Casimir bounds for spins 1/2 and 2 on a centred cuboctahedron

Sites 1…12 have spin s = 2; site 13 has spin s = 1/2. H = Σ J Sᵢ·Sⱼ over 36 bonds:
J = 1 on the path 1–2–…–13, 1–3, 1–6, 1–7, 1–13, 2–8, 2–9, 2–13, 3–5, 3–13, 4–9, 4–10, 4–13, 5–11, 5–13, 6–11, 6–13, 7–12, 7–13, 8–12, 8–13, 9–13, 10–12, 10–13, 11–13
Bound E₀, the lowest of its 4.9×10⁸ energies, by splitting H into solvable pieces.

Bounds are rounded outwards (lower ones down, upper ones up). Gaps, the slack and its shares come from the printed numbers.

If H is a sum of pieces, E₀ is at least the sum of their lowest eigenvalues. S(A) sums the spins on the sites A, so S(A)² = Σ s(s+1) + 2Σ Sᵢ·Sⱼ. Two such spins of sizes a and b, coupled to c (written a ⊗ b → c), have S(A)·S(B) = [c(c+1) − a(a+1) − b(b+1)]/2. Images are under the 48 symmetries generated by (1 2)(4 5)(6 9)(7 8)(10 11), (2 3)(4 9)(5 8)(6 7)(11 12) and (1 6 11 10 9 2)(3 7 5 12 4 8).

Minimizing each bond, E₀ ≥ −24×2×(2 + 1) − 12×(1/2)×(2 + 1) = −162. That would need S₁·S(2,3,6,7,13) = −4×6 − 1.5 = −25.5, below its minimum −19.

A star is a site with some of its neighbours. A linear program shares the couplings among stars:
  0.5 S₁₃·S(1…12) ≥ −0.5×(1/2)×(24 + 1) = −6.25
  0.5 S₁·S(2,3,6,7,13) ≥ −0.5×2×(17/2 + 1) = −9.5 [12 images]
Pairs in several pieces get their full J: 2×0.5 = 1 on 1–2, 1–13 (and pairs equivalent by symmetry). So E₀ ≥ −6.25 − 12×9.5 = −120.25. No weights do better: ⟨Sᵢ·Sⱼ⟩ = −431/96 on 1–2; −25/24 on 1–13 (and images) obeys all such inequalities at this energy. But it makes S(1,2,3,13)² = 18.75 + 2×(−3×431/96 − 3×25/24) = −14.4375, below its minimum 0.75.

Adding triangles and tetrahedra:
  0.25 S(1,2,3,13)² ≥ 0.25×(1/2)×(3/2) = 0.1875 [8 images]
  0.25 S(1,2,3)² ≥ 0 [8 images]
Pairs in several pieces get their full J: 2×0.5 = 1 on 1–2, 1–13 (and pairs equivalent by symmetry). Subtract the squares' s(s+1) terms, 12×6 + 2×0.75 = 73.5. So E₀ ≥ 8×0.1875 − 73.5 = −72. Bicliques such as S(1,13)·S(2,3,6,7) gain nothing.

S(A)², S(B)² and S(A)·S(B) commute, so mixed pieces are solvable too, bonded or not:
  (43/125) S₁·S(2,3,6,7,13) + (3/40) S(2,3,6,7,13)² is least at 2 ⊗ 9/2 → 5/2: (43/125)×(−11) + (3/40)×(99/4) = −7711/4000 [12 images]
  (7/500) S(1,13)·S(2,3,6,7) + (2/125) S(1,13)² + (3/1000) S(2,3,6,7)² is least at 3/2 ⊗ 3 → 3/2: (7/500)×(−6) + (2/125)×(15/4) + (3/1000)×12 = 3/250 [12 images]
  −(39/500) S(1,2)·S(4,5,13) + (29/1000) S(1,2)² + (7/200) S(4,5,13)² is least at 0 ⊗ 1/2 → 1/2: −(39/500)×0 + (29/1000)×0 + (7/200)×(3/4) = 21/800 [24 images]
Pairs in several pieces get their full J: 2×43/125 + 3/20 + 7/100 + 29/500 + 2×7/500 + 3/500 = 1 on 1–2; 3/20 + 3/500 − 2×39/500 = 0 on 1–4; 2×3/20 + 2×3/500 − 4×39/500 = 0 on 1–5; 43/125 + 4×3/20 + 4×7/100 + 4/125 + 4×7/500 − 4×39/500 = 1 on 1–13 (and pairs equivalent by symmetry). Subtract the squares' s(s+1) terms, (876/125)×6 + (483/250)×(3/4) = 43497/1000. So E₀ ≥ −12×7711/4000 + 12×3/250 + 24×21/800 − 43497/1000 = −8232/125.

Any state's mean energy bounds E₀ from above. A collinear state with 2, 3, 4, 6, 7, 8, 10, 11 down frustrates 1–13, 2–3, 2–8, 3–4, 4–10, 5–13, 6–7, 6–11, 7–8, 9–13, 10–11, 12–13 and gives −16×4 − 8×1 + 4×1 + 8×4 = −36. In a coupled state Sᵢ acts as gᵢS(A) (projection theorem), with g = 1 at first. Joining A to B adds the energy K times the product S(A)·S(B), where K = Σ J gᵢgⱼ over the bonds between them:
  Align S(1,8) to 4: g = 1/2.
  Align S(2,7) to 4: g = 1/2.
  Align S(3,6,9,12) to 8: g = 1/4.
  Align S(4,11) to 4: g = 1/2.
  Align S(5,10) to 4: g = 1/2.
  S(3,6,9,12) with S₁₃, 8 ⊗ 1/2 → 15/2: product (63.75 − 72 − 0.75)/2 = −4.5, K = 4×1×(1/4) = 1, energy −4.5; g scales by (72 − 4.5)/63.75 = 18/17 and −1/17.
  S(4,11) with S(5,10), 4 ⊗ 4 → 3: product (12 − 20 − 20)/2 = −14, K = 4×1×(1/2)×(1/2) = 1, energy −14; g scales by 1/2 and 1/2.
  S(1,8) with S(2,7), 4 ⊗ 4 → 4: product (20 − 20 − 20)/2 = −10, K = 4×1×(1/2)×(1/2) = 1, energy −10; g scales by 1/2 and 1/2.
  S(1,2,7,8) with S(4,5,10,11), 4 ⊗ 3 → 7: product (56 − 20 − 12)/2 = 12, K = 0, energy 0; g scales by (20 + 12)/56 = 4/7 and 3/7.
  S(1,2,4,5,7,8,10,11) with S(3,6,9,12,13), 7 ⊗ 15/2 → 1/2: product (0.75 − 56 − 63.75)/2 = −59.5, K = 8×1×(1/7)×(9/34) + 4×1×(−1/17)×(1/7) + 8×1×(3/28)×(9/34) + 4×1×(−1/17)×(3/28) = 8/17, energy −28.
So E₀ ≤ −4.5 − 14 − 10 − 28 = −56.5, with S = 1/2.

method | certified E₀ | relative gap to −59.297
36 bonds | ≥ −162.000 | 173%
+ 4395 stars | ≥ −120.250 | 103%
+ 40 triangles and tetrahedra | ≥ −72.000 | 21%
+ 150 bicliques | ≥ −72.000 | 21%
48 pieces as above | ≥ −65.856 | 11%
best mixed pieces found on pairs, ≤ 6 connected sites, stars or bicliques (0.1 s) | ≥ −65.672 | 11%
SDP, ⟨O†O⟩ ≥ 0 for O linear in the spins (5 moments, <0.1 s) | ≥ −72.751 | 23%
SDP, O quadratic (96 moments, 0.2 s) | ≥ −63.163 | 6.5%
collinear | ≤ −36.000 | 39%
coupled | ≤ −56.500 | 4.7%
matrix-product state (80 multiplets kept, S = 1/2, 5 s) | ≤ −59.297 | 0

Uncertified ⟨Sᵢ·Sⱼ⟩, averaged over images, in the matrix-product state (coupled state in brackets): −2.43 (−2.31) on 1–2, −0.08 (−0.08) on 1–13. The last split's slack, −59.297 + 65.856 = 6.559, divides among its pieces by how far their means in that state (from unrounded correlations) exceed their minima:
piece | mean | minimum | share with images
−0.078 S(1,2)·S(4,5,13) + 0.029 S(1,2)² + 0.035 S(4,5,13)² | 0.183 | 21/800 | 57%
0.344 S₁·S(2,3,6,7,13) + 0.075 S(2,3,6,7,13)² | −1.713 | −7711/4000 | 39%
0.014 S(1,13)·S(2,3,6,7) + 0.016 S(1,13)² + 0.003 S(2,3,6,7)² | 0.031 | 0.012 | 3%
Rounding makes the shares total 99%.